Local energies of the spin-1 Ising–Heisenberg comb with single-ion anisotropy

Each cell n ∈ ℤ has spins aₙ and bₙ of length 1 (ħ = 1), and

H = Σₙ [aᶻₙaᶻₙ₊₁ + 2 aₙ·bₙ − (aᶻₙ)² − (bᶻₙ)²].

Bound the ground-state energy per cell, e, by Barta's inequality with Jastrow functions.

Bounds are rounded outwards (lower ones down, upper ones and ⟨H⟩ up), but values after ≈ are rounded to the nearest. Gaps come from the printed bounds.

Turning every aₙ by π about z leaves no positive off-diagonal element. The ground state is then nonnegative, so for any ψ > 0, e is an average of the local energy Hψ/ψ per cell over configurations, and at least its minimum. For spins of length s and z component m, put ψ = φ Π √binomial(2s, s + m). A step from m to m ± 1 then contributes s ∓ m in place of a square root. A pattern lists the sites in the order a₁, b₁, a₂, … and repeats. In patterns, +, 0 and − are m = 1, 0 and −1.

For φ = 1 the local energy is 1 on ++, −2 on +0, −7 on +−, −3 on 0+, −6.5 on +0−+ and −9 on +−−+, and a search of all patterns finds nothing lower than −9.

For φ = Πₙ u^((aᶻₙ)² + (bᶻₙ)²), lowering aᶻₙ and raising bᶻₙ multiplies φ by u^(−2aᶻₙ + 2bᶻₙ + 2) (with the values before the move).

pattern | local energy | at u = 5/3
++ | 1 | 1.0000
+0 | −2 | −2.0000
+− | −3 − 4u⁻² | −4.4400
0+ | −3 | −3.0000
00 | −2u² | −5.5556
+−00 | −2 − 2u⁻² − u² | −5.4978
+−−+ | −5 − 4u⁻² | −6.4400

Each piece of the local energy depends on at most three consecutive spins, so a configuration is a path through overlapping words, and the lowest is a cycle. The table shows a few, including the lowest from a search of them all, the pattern +−−+, so e ≥ −6.44.

For φ = Πₙ u^((aᶻₙ)² + (bᶻₙ)²) v^(aᶻₙbᶻₙ) w^(bᶻₙaᶻₙ₊₁), lowering aᶻₙ and raising bᶻₙ multiplies φ by u^(−2aᶻₙ + 2bᶻₙ + 2) v^(aᶻₙ − bᶻₙ − 1) w^(−bᶻₙ₋₁ + aᶻₙ₊₁).

pattern | local energy | at u = 4/3, v = 2/3, w = 4/3
++ | 1 | 1.0000
+0 | −2w | −2.6667
+− | −3 − 4u⁻²vw² | −5.6667
0+ | −1 − 2w | −3.6667
+−00 | −2 − 2u⁻²v − 0.5(u²v⁻¹w⁻² + u²v⁻¹w²) | −5.8704
+−−+ | −5 − 4u⁻²vw⁻² | −5.8438

With words of four spins, the search finds no cycle below the pattern +−00, so e ≥ −317/54 ≈ −5.8704.

A matrix-product state of bond dimension 32 gives e ≤ −5.721. Each row below optimizes one factor for every product of z components of its type and of even degree. Distances count places in the order above. The factors printed above were simplified, so a row of the same type can do better. A gap is the distance to −5.721 as a fraction of that bound's depth below the infinite-temperature energy of −4/3.

products | factors | e ≥ | gap | some lowest patterns | ⟨H⟩ in ψ | time
one site | 2 | −6.275 | 13% | 00, +−−+ | −2.982 | 0.01 s
pairs, distance ≤ 1 | 4 | −5.846 | 2.8% | −+, +−−+, 00−+ | −3.871 | 0.02 s
pairs, distance ≤ 2 | 6 | −5.846 | 2.8% | −+, +−−+, 00−+ | −4.011 | 0.01 s
pairs, distance ≤ 3 | 8 | −5.816 | 2.2% | +−−+, +−+−−+−+, +−+−+−−+−+−+ | −3.982 | 0.1 s
degree ≤ 4, distance ≤ 1 | 6 | −5.824 | 2.3% | 00, −+, +−−+ | −3.842 | 0.02 s
degree ≤ 4, distance ≤ 2 | 16 | −5.824 | 2.3% | 00, −+, +−−+ | −3.982 | 0.03 s

So local energies and that state give −5.816 ≤ e ≤ −5.721. The lower bound comes from the optimized factors of the row “pairs, distance ≤ 3”, by a separate certificate that is not printed. For comparison, locally translation-invariant density matrices on six spins give e ≥ −5.764 (1 s), a gap of 0.043, which is 2.2 times narrower than the 0.095 of local energies. Altogether, with those density matrices, −5.764 ≤ e ≤ −5.721.